A four-state model of the π population of C10 in 4-nitrophenol, bounded by hand

4-Nitrophenol, C₆H₅NO₃, has the SMILES Oc1ccc([N+](=O)[O-])cc1, whose order numbers its heavy atoms. It is held planar, with these (y, z) in Å: O1 (−0.12, 3.00), C2 (−0.06, 1.65), C3 (1.16, 0.95), C4 (1.17, −0.44), C5 (−0.05, −1.12), N6 (−0.04, −2.59), O7 (1.05, −3.16), O8 (−1.13, −3.16), C9 (−1.27, −0.44), C10 (−1.27, 0.94), H on O1 (0.77, 3.37). The other hydrogens lie on the outer bisectors, with C–H = 1.09 Å. Take the Coulomb Hamiltonian Ĥ of 10 of its 12 valence π electrons (62 electrons in all are frozen) in 8 orbitals: π₂² π₃² π₄² π₅² π₆² of Hartree–Fock (RHF) in 6-31G, and the lowest 3 of the 4 virtual π combinations closest to the STO-3G space. A is the π population of C10, the number of electrons in its atomic orbital. Atomic orbitals are the valence STO-3G functions, projected on all valence π orbitals, inactive ones included, and Löwdin-orthogonalized.

Keep only the RHF determinant Φ and the normalized parts π₄² → π₇² of ĤΦ, π₅ → π₈ of AΦ and π₅² → π₈² of ĤΦ. In that order, rounding defines a finite model. With rows separated by semicolons, the energy above Φ's, in 0.01 Eh, is
H = [0, 12, 0, 8; 12, 68, 0, 0; 0, 0, 41, −1; 8, 0, −1, 67],
and A = 1.0613 + 0.01B, with
B = [0, 0, 32, 0; 0, 0, 0, 0; 32, 0, 0, 32; 0, 0, 32, −1].
Enclose ⟨B⟩ in the lowest eigenvector ψ of H, whose eigenvalue is E₀. Bounds are rounded outwards.

The bounds on s² and 2sΔ, and the second proof's energy U, are rounded up before they are used. Widths and the percentage come from the printed numbers.

Without its first row and column, H has Gershgorin discs that start at 68, 41 − 1 = 40 and 67 − 1 = 66. By interlacing, its second eigenvalue is at least β = 40. The discs of B give −64 ≤ B ≤ 64. A trial vector with mean energy U and variance σ² is within an angle of ψ whose sine s obeys s² ≤ σ²/(σ² + (β − U)²). If B has mean b and variance Δ² in it, splitting ψ along and across it gives b − 2sΔ − s²(b + 64) ≤ ⟨B⟩ ≤ b + 2sΔ + s²(64 − b).

Φ itself has U = b = 0, σ² = 12² + 8² = 208 and Δ² = 32² = 1024. So s² ≤ 208/(208 + 40²) ≈ 0.116, 2sΔ ≤ 21.8, and ⟨B⟩ lies in [−30, 30].

First-order perturbation theory gives (1, −12/68, 0/41, −8/67), and 20 times that rounds to v = (20, −4, 0, −2). Then v·v = 420, Hv = (−64, −32, 2, 26) and Bv = (0, 0, 576, 2), so U = −1204/420 ≈ −2.86667, σ² = 5800/420 − U² ≈ 5.5917, b = −4/420 ≈ −0.010 and Δ² = 331780/420 − b² ≈ 790.0. So s² ≤ 5.5917/(5.5917 + 42.867²) ≈ 0.00304, 2sΔ ≤ 3.10, and ⟨B⟩ lies in [−3.4, 3.3].

Correcting each entry but the first by its residual over H_ii − U gives (20, −4 + 43.5/70.9, −2/43.9, −2 − 20.3/69.9), and 5 times that rounds to v = (100, −17, 0, −11). Then v·v = 10410, Hv = (−292, 44, 11, 63) and Bv = (0, 0, 2848, 11), so U = −30641/10410 ≈ −2.943420, σ² = 91290/10410 − U² ≈ 0.10573, b = −121/10410 ≈ −0.012 and Δ² = 8111225/10410 − b² ≈ 779.2. So s² ≤ 0.10573/(0.10573 + 42.943²) ≈ 5.74×10⁻⁵, 2sΔ ≤ 0.423, and ⟨B⟩ lies in [−0.44, 0.42].

A second proof needs no gap. If H + λB − L is positive, its mean in ψ gives λ⟨B⟩ ≥ L − E₀ ≥ L − U, with U = −2.9434 from the last v. Each L is just under the lowest eigenvalue of H + λB, found numerically, at the best of 12 round λ of each sign. For λ = 0.01 and L = −2.9484 that matrix is [2.9484, 12, 0.32, 8; 12, 70.9484, 0, 0; 0.32, 0, 43.9484, −0.68; 8, 0, −0.68, 69.9384]. Eliminating from the last row up, exactly but shown rounded, leaves [2.03331, 12, 0.39778; 12, 70.9484, 0; 0.39778, 0, 43.94179], then [2.02971, 12; 12, 70.9484], and finally 2.02971 − 12²/70.9484 ≈ 6×10⁻⁵. All pivots are positive, so ⟨B⟩ ≥ (−2.9484 + 2.9434)/0.01 = −0.5.

For λ = −0.01 and L = −2.9453 that matrix is [2.9453, 12, −0.32, 8; 12, 70.9453, 0, 0; −0.32, 0, 43.9453, −1.32; 8, 0, −1.32, 69.9553]. Eliminating from the last row up, exactly but shown rounded, leaves [2.03043, 12, −0.16905; 12, 70.9453, 0; −0.16905, 0, 43.92039], then [2.02978, 12; 12, 70.9453], and finally 2.02978 − 12²/70.9453 ≈ 5×10⁻⁵. All pivots are positive, so ⟨B⟩ ≤ (−2.9453 + 2.9434)/(−0.01) = 0.19.

The second proof's interval is 1.2 times narrower than the first proof's best. Together they put ⟨B⟩ in [−0.44, 0.19], and this model's ⟨A⟩ in [1.0569, 1.0632]. Diagonalization (uncertified) gives E₀ = −2.9450, a second eigenvalue of 41.0 against β = 40, and ⟨B⟩ = −0.154, of whose size the width is 409%. With all ¹A′ states of these orbitals, ⟨A⟩ would be 1.044; the bounds cover neither the truncation nor the rounding.